Inversion of 3-aminopropiolonitrile with a breathing coordinate

In 3-aminopropiolonitrile (SMILES N#CC#CN), let x be the part of the nuclei's displacement that changes sign when the pyramid at the N of NH₂ inverts, and y the accompanying part that does not, in mass-weighted units of 0.443 and 0.0937 √u Å. In cm⁻¹, on the whole plane,

H = −85.8 ∂²/∂x² − 1920 ∂²/∂y² + V(x) + 997(y − x²)², V = −563.9x² + 234.3x⁴ + 11.7x⁶.

The surface was fitted to MP2/def2-TZVPP energies near the valley, for |x| ≤ 1.25 (rms error 50 cm⁻¹); the rounded numbers define H. With other modes frozen and an approximate barrier, its splittings can be far from the molecule's. Bound the lowest levels that are even and odd in x, E₀ and E₁, and δ = E₁ − E₀. All claims are about this model, not about experiment.

Bounds, including intermediate ones, derived ones and any figure marked "at least", are rounded outwards (lower ones down, upper ones up). Percentages and values of δ come from the printed numbers.

The valley y = x² has minima of −321.2 at x = ±1.054. At each x, the motion in y is an oscillator with ground energy √(1920·997) ≥ 1383.560. Replacing it by that number lowers H (Brattsev and Epstein's form of the Born–Oppenheimer bound). The remaining −85.8 d²/dx² + V has certified levels above −94.429 and 14.556, so E₀ and E₁ are at least 1289.131 and 1398.116.

The same oscillator state, f(x)exp(−a(y − x²)²/2) with a = √(997/1920), gives Born and Huang's upper bounds. Its dependence on x adds 2·85.8·ax² ≤ 123.7x² to V, and the levels are at most 1359.721 and 1518.034. Holding the Gaussian at y = 0.26 instead turns V into 67.3972 − 1082.34x² + 1231.3x⁴ + 11.7x⁶, and gives 1463.663 and 1777.498.

For a convergent lower bound, set aside 0.2 of the spring as a fixed oscillator:

997(y − x²)² = 199.4(y − 0.26)² + 797.6S² − (199.4/0.8)(x² − 0.26)², S = y − 0.26 − (x² − 0.26)/0.8.

V plus the negative term is about −11913.62 + 1680.65x² + (176.93 + 11.7x²)(x² − 8.2)². So H is two oscillators, with quanta 759.47 and 1237.5, plus squares. Bazley and Fox's S² ≥ SPS, with P the projector on products of N states in x, of one parity, and L in y, and the like for the other squares, leaves a finite matrix. The upper ends are Ritz values in (N + 2) × (L + 1) states. Past 8 × 6, each row is the tightest on E₀ of three sizes tried.

N × L | E₀ | E₁ | δ | time
3 × 2 | [−5576, 1456] | [−4677, 1627] | [−6133, 7203] | 20 ms
4 × 3 | [−3663, 1411] | [−2759, 1545] | [−4170, 5208] | 30 ms
6 × 4 | [−266, 1366] | [505, 1511] | [−861, 1777] | 30 ms
8 × 6 | [1337, 1350] | [1477, 1492] | [127, 155] | 40 ms
8 × 11 | [1346.34, 1346.53] | [1488.19, 1488.35] | [141.66, 142.01] | 70 ms
11 × 15 | [1346.4819, 1346.4855] | [1488.3169, 1488.3198] | [141.8314, 141.8379] | 200 ms

This passes the adiabatic lower bound at 8 × 6. Relative to the zero-point energy 1670, that bound is off by 3.4%, Born and Huang's by 0.79% and the fixed Gaussian's by 7.0%. For this model of 3-aminopropiolonitrile, the best bounds above give 141.8314 ≤ δ ≤ 141.8379. Differences of one-sided bounds are not bounds: the valley alone gives δ ≈ 108.985 (too low), Born and Huang's state gives δ ≈ 158.313 (too high) and the fixed Gaussian gives δ ≈ 313.835 (too high). E₀ lies below the saddle's energy plus the zero-point energy in y, by at least 37.

Gaps and ratios use the printed bounds unless stated. Intermediate decimals and uncertified values are each rounded from full precision.